Inner projections for two electrons on a 3-sphere, with truncated Coulomb repulsion

Two electrons on the surface of a 3-sphere in ℝ⁴ have H = −½(∇₁² + ∇₂²) + V, with V = 10/(0.5 + r) along the chord r, for unit radius. E is the lowest level of symmetry ¹S, whose states are functions of r alone.

Bounds are rounded outwards (lower ones down, upper ones up). Gaps come from the printed numbers.

Write the state as f(r) times the free state with orbital momenta 0 and 0. On f, H = K + V, and means ⟨…⟩ have the weight r²(4 − r²)^(1/2) on [0, 2]. Here Krᵏ = ¼k(k + 4) rᵏ − k(k + 1) rᵏ⁻², so Kr² = −6 + 3r² and Kr³ = −12r + (21/4)r³. Its levels are 0, 3, 8, 15, … ⟨Krᵏ⟩ = 0 and ⟨r⟩ = μ = (64/15)/π ≈ 1.358122 give ⟨r²⟩ = 2, ⟨r³⟩ = (16/7)μ, ⟨r⁴⟩ = 5, ⟨r⁵⟩ = (128/21)μ, ⟨r⁶⟩ = 14 and ⟨r⁷⟩ = (4096/231)μ.

Schwarz's inequality gives V ≥ |g⟩⟨g|/⟨g²/V⟩ for any g. Choosing g = (K − ε)f makes this weaker repulsion solvable: it lifts as many of K's levels above ε as the quadratic form G = ⟨fg⟩ + ⟨g²/V⟩ has negative directions. Try f = 1, with Kf = 0 and 1/V = (0.5 + r)/10:
⟨(0.5 + r)f²⟩ = ⟨1/2 + r⟩ = 1/2 + μ.
So G ≈ 0.18581ε² − ε, negative from 0 to 5.382. K's next level is 3, so this proves only E ≥ 3.

At ε = 5.225, two levels must be lifted:
f = 1 − 0.2795r² − 0.09111r³
g ≈ −3.548 + 1.09332r + 0.621888r² − 0.00227775r³ (used unrounded)
⟨fg⟩ ≈ −0.6162
⟨g²/V⟩ ≈ 0.2479;
f = 1 + 1.195r² − 0.04729r³
g ≈ −12.395 + 0.56748r − 2.65888r² − 0.00118225r³ (used unrounded)
⟨fg⟩ ≈ ⟨−12.395 + 0.56748r − 17.4709r² + 1.263116r³ − 3.204192r⁴ + 0.1243254r⁵ + 0.0000559086r⁶⟩ ≈ −57.63603
⟨g²/V⟩ ≈ ⟨7.681801 + 14.66021r + 1.904994r² + 6.474134r³ + 0.05457284r⁴ + 0.7071418r⁵ + 0.0006287609r⁶ + 1.397715×10⁻⁷r⁷⟩ ≈ 57.63511.
G ≈ [[−0.3683, 9.86×10⁻⁵], [9.86×10⁻⁵, −0.00092]] is negative definite, so E ≥ 5.225. Bazley's projection on 1, 2, 4, 8 and 16 of K's eigenfunctions gives 3.000, 5.22501, 5.22517, 5.225357 and 5.2253809.

Building f from the first n of 1, r², r³, …, with Rayleigh–Ritz in the same, encloses E. Gaps are relative to V's shift of this level, about 5.23.
n | lower | upper | gap | time
2 | 5.22501 | 5.22572 | 0.014% | 9 ms
3 | 5.22507 | 5.22557 | 0.0096% | 10 ms
4 | 5.225315 | 5.225404 | 0.0017% | 10 ms
6 | 5.2253797 | 5.2253828 | 5.9×10⁻⁵% | 30 ms
8 | 5.225382326 | 5.225382422 | 1.8×10⁻⁶% | 40 ms
So 5.225382326 ≤ E ≤ 5.225382422.